Onsager's bound for 72 line charges in a round harmonic trap

72 classical line charges (or point vortices) move in a plane: 25 of kind A (charge q = 1, stiffness s = 1), 10 of kind B (charge q = 1, stiffness s = 3), 25 of kind C (charge q = 1, stiffness s = 4) and 12 of kind D (charge q = 1, stiffness s = 6). A pair at distance r has the energy −qq′ ln r, and the trap gives each particle qsρ²/2, where ρ is its distance from the centre. A charge 10 of the same sign is fixed at the centre. Enclose the lowest energy E₀.

Bounds are rounded outwards (lower ones down, upper ones up). Percentage gaps come from the printed bounds.

Onsager's idea is to smear each charge over a disc of radius a. By Newton's theorem that can only lower the repulsions, and it adds the self-energy q²(1/8 − ½ ln a). The result is a charged fluid, whose energy is convex in its density, so it can't lie below the fluid's equilibrium.

The fluid. A layer that encloses the charge y balances at ρ² = y/s, and adds (y/2)(1 − ln(y/s)) per unit charge, whose integral is y²(3/8 − ¼ ln(y/s)). Stiffer kinds lie inside, with empty gaps between them.
kind | y | ρ | energy
D | 10 to 22 | 1.291 to 1.915 | −0.443
C | 22 to 47 | 2.345 to 3.428 | −507.513
B | 47 to 57 | 3.958 to 4.359 | −482.085
A | 57 to 82 | 7.55 to 9.055 | −2820.602
The total is −3810.643.

Smearing also raises a particle's trap energy by (1/4)qsa². The two costs are least at a² = q/s, when the disc has the fluid's density, and then total q²(3/8 − ½ ln a). The table uses the unrounded a.
kind | a | cost each | cost in all
A | 1 | 0.375 | 9.375
B | 0.5774 | 0.64965 | 6.497
C | 0.5 | 0.72157 | 18.039
D | 0.4082 | 0.82294 | 9.875
Subtracting 43.786 gives E₀ ≥ −3854.43.

The best of 300 numerical descents gives −3854.43 ≤ E₀ ≤ −3851.05. Its particles lie at these ρ:
kind | fluid | crystal | 2a | median distance to the nearest particle of any kind
A | 7.55–9.06 | 25 at 8.30–8.31 | 2.00 | 2.08
B | 3.96–4.36 | 10 at 4.13 | 1.15 | 1.30
C | 2.35–3.43 | 10 at 2.72–2.73, 10 at 2.97–2.99, 5 at 3.17–3.18 | 1.00 | 0.80
D | 1.29–1.91 | 12 at 1.60–1.62 | 0.82 | 0.82

Overlapping discs account for 3.1% of the gap (uncertified, from unrounded values): 25 CC pairs within 1.00, the closest at 0.77 (3.1%) and 1 DD pair within 0.82, the closest at 0.81 (under 0.1%). The rest is the smeared crystal's energy above the fluid's. Relative to Σq² = 72, the gap is 4.7%. Other shapes, each at its best size, do no better:
smearing | lower bound | gap
hollow rings | −3857.91 | 9.5%
Gaussian clouds | −3855.82 | 6.6%
discs of one radius, 0.563 | −3858.32 | 10%